Bottom of the lowest band, from local energies, in a hexagonal lattice with plane group p3m1

A particle in the infinite continuum has H = −∇² + V, where

V = 0.2 C₁
C₁ = sin x − sin y − sin(x − y)

The coordinates are the phases bᵢ·r of the cell's reciprocal basis, so ∇² = ∂x² + ∂x∂y + ∂y², with energies in units of ħ²b₁²/2m. Reciprocal vectors G = (h, j) have integer entries, and |G|² = h² + hj + j². Bound the least energy E₀, which is measured from V's mean.

Bounds and percentage ranges are rounded outwards (lower limits down, upper ones up). Percentages come from the printed numbers.

Term by term V ≥ −(0.2×3) = −0.6, and subdividing the cell proves V ≥ v = −0.52. To improve on E₀ ≥ −0.52, write H = (∇ + ∇S)†·(∇ + ∇S) + ε, with S real and periodic. Here ε = V + ∇²S − |∇S|² is the local energy of exp(−S). The first term is nonnegative and annihilates exp(−S), so min ε ≤ E₀ ≤ max ε (Barta).

Build S from C₁. Each symmetrized wave C below has −∇²C = tC, so its coefficient in ∇Cᵢ·∇Cⱼ is that in CᵢCⱼ times (tᵢ + tⱼ − t)/2.

wave | t | size at most
C₁ | 1 | 3
C₂ = cos x + cos y + cos(x − y) | 1 | 3
C₃ = cos(2x − y) + cos(x − 2y) + cos(x + y) | 3 | 3
C₄ = cos 2x + cos 2y + cos(2x − 2y) | 4 | 3

C₁² = 3/2 − C₂ + C₃ − (1/2) C₄, so |∇C₁|² = 3/2 − (1/2) C₂ − (1/2) C₃ + (1/2) C₄

For S = s₁C₁, ε has mean −1.5 s₁², and its terms include C₁ times 0.2 − s₁.

The coefficient 0.2 would make ∇²S cancel V. Taking just that, S = 0.2 C₁ gives
ε = −0.06 + 0.02 C₂ + 0.02 C₃ − 0.02 C₄.
The waves add up to at most 0.18000 in size, so E₀ ≥ −0.2400.

Tuned for the true minimum, S = 0.16 C₁ gives
ε = −0.0384 + 0.04 C₁ + 0.0128 C₂ + 0.0128 C₃ − 0.0128 C₄.
Subdivision proves −0.1277 ≤ ε ≤ 0.104 everywhere.

Since min ε is concave in S, it can be maximized numerically, and then proved by subdivision. The listed waves join S in order of their terms' sizes in the last ε above. The shortfall is measured from the upper end of −0.05964 ≤ E₀ ≤ −0.05963, which Ritz's method and a Schur complement give in 535 fully symmetric functions (the ground state is positive, so it has that symmetry).

waves in S | rounded coefficient of C₁ | E₀ ≥ | relative shortfall | time
C₁ | 0.16 | −0.1272 | 113% | 20 ms
+ C₂, C₃ | 0.16 | −0.0972 | 63% | 16 ms
+ C₄ | 0.19 | −0.0700 | 17% | 28 ms
+ 4 more from the previous row's ε | 0.19 | −0.0632 | 6.0% | 61 ms
+ 8 more from the previous row's ε | 0.20 | −0.0620 | 4.0% | 0.2 s
+ 16 more from the previous row's ε | 0.20 | −0.0616 | 3.3% | 1.2 s

Add one wave to C₁ and optimize again. C₂ with a rounded coefficient of 0.032 gives E₀ ≥ −0.0972 (removing 44% of the shortfall), C₃ with 0.0072 gives −0.1123 (22%) and C₄ with −0.0052 gives −0.0865 (60%).

Second-order perturbation theory gives −0.2²×(3/2)/1 ≈ −0.06000, which is provably too low, by 0.60% to 0.63% of |E₀|.